Certified correlations of the spin-(½, ½, 1) Heisenberg chain of edge-sharing pentagons

Each cell n ∈ ℤ has spins aₙ, bₙ and cₙ of lengths ½, ½ and 1 (ħ = 1), and

H = Σₙ [aₙ·bₙ₊₁ + 0.5 (bₙ·cₙ + cₙ·aₙ₊₁) − aₙ·bₙ].

Bound the mean of O = aₙ·cₙ, averaged over n, in every ground state, and then other correlations.

Bounds, including those on probabilities, are rounded outwards (lower ones down, upper ones up). Widths and probabilities come from the printed bounds.

The spectrum of O runs from −1 to 0.5. A matrix-product state of bond dimension χ = 48 has energy at most U = −1.2513 per cell. A ground state of H is a trial state for H + tΣₙO, so if that operator's energy is at least L(t), then t⟨O⟩ ≥ L(t) − U.

For t = 1, that operator is the sum of the translates of

K = a₁·b₂ + 0.5 b₁·c₁ + 0.5 c₁·a₂ + (1/6) a₁·b₁ − (7/6) a₂·b₂ + a₁·c₁.

The sectors of K begin at −1.899 for total spin 0, −1.9043 for 1, −1.148 for 2 and 1 for 3. So ⟨O⟩ ≥ (−1.905 + 1.2513)/1 ≥ −0.654.

For t = −0.5, take

K = a₂·b₃ + 0.1 b₂·c₂ + 0.4 b₃·c₃ + 0.45 c₁·a₂ + 0.05 c₂·a₃ − 0.35 a₂·b₂ − 0.65 a₃·b₃ − 0.25 a₂·c₂ − 0.25 a₃·c₃.

The lowest sectors of K begin at −1.325 for total spin 0, −1.322 for 1 and −1.253 for 2. So ⟨O⟩ ≤ (−1.325 + 1.2513)/(−0.5) ≤ 0.148.

Averaged over translations, any state's density matrix on the consecutive sites b₁, c₁, a₂, b₂, c₂, a₃, b₃, c₃, a₄ (written b₁…a₄) has equal marginals on its first and last six spins. Minimizing the energy over all such matrices, at round values of t picked with hindsight from the optimization below, gives:

t | L(t) | ⟨O⟩
−1 | −1.413 | ≤ 0.162
−0.5 | −1.293 | ≤ 0.084
−0.2 | −1.2691 | ≤ 0.089
0.1 | −1.2890 | ≥ −0.377
0.2 | −1.3047 | ≥ −0.267
0.5 | −1.394 | ≥ −0.286

With t optimized for each side, and shown rounded, the interval closes as follows. Each row rests on separate certificates, which are not printed. Widths are fractions of the operator's spectral range.

best cluster tried of each length, by L(0) | L(0) | best t (lower, upper) | ⟨O⟩ | width | time
a₁…b₂ | −1.781 | 0.894, −1.84 | −0.631 to 0.351 | 65% | 0.06 s
a₁…c₂ | −1.446 | 0.5394, −1.385 | −0.488 to 0.326 | 54% | 0.1 s
c₁…c₃ | −1.302 | 0.386, −0.48 | −0.319 to 0.099 | 28% | 0.2 s
b₁…c₃ | −1.280 | 0.304, −0.358 | −0.260 to 0.075 | 22% | 0.3 s
b₁…a₄ | −1.278 | 0.313, −0.345 | −0.248 to 0.065 | 21% | 0.8 s

Without any U, b₁…a₄ allows −1 to 0.5; with U = −0.825 (χ = 1), −0.988 to 0.475; with U = −1.072 (χ = 2), −0.639 to 0.338; with U = −1.204 (χ = 4), −0.371 to 0.177; with U = −1.22 (χ = 8), −0.333 to 0.144.

The same method bounds other means. The last two columns, from the density matrix that gives L(0) and from the trial state, are uncertified.

operator | spectral range | proved on b₁…a₄ | width | at L(0) | trial state
aₙ·bₙ₊₁ | 1 | −0.530 to −0.255 | 28% | −0.403 | −0.374
bₙ·cₙ | 1.5 | −0.898 to −0.616 | 19% | −0.777 | −0.775
aₙ·bₙ | 1 | 0.029 to 0.157 | 13% | 0.097 | 0.102
aₙ·cₙ | 1.5 | −0.248 to 0.065 | 21% | −0.088 | −0.093
bₙ·aₙ₊₁ | 1 | 0.083 to 0.235 | 15% | 0.178 | 0.163
aₙ·aₙ₊₁ | 1 | −0.149 to 0.064 | 21% | −0.033 | −0.032
cₙ·cₙ₊₁ | 3 | −0.674 to 0.318 | 33% | −0.001 | 0.011
bₙ·cₙ₊₁ | 1.5 | −0.254 to 0.410 | 44% | 0.079 | 0.064
aₙ·cₙ₊₁ | 1.5 | 0.286 to 0.495 | 14% | 0.433 | 0.356

These averages over n have consequences. The spins aₙ and bₙ₊₁ are entangled for at least some n, as −0.255 < −0.25, the limit for separable states, and form a singlet with mean probability 50.5 to 78.0%. The spins bₙ and cₙ are entangled for at least some n, as −0.616 < −0.5. The signs of ⟨aₙ·cₙ⟩, ⟨aₙ·aₙ₊₁⟩, ⟨cₙ·cₙ₊₁⟩ and ⟨bₙ·cₙ₊₁⟩ stay open.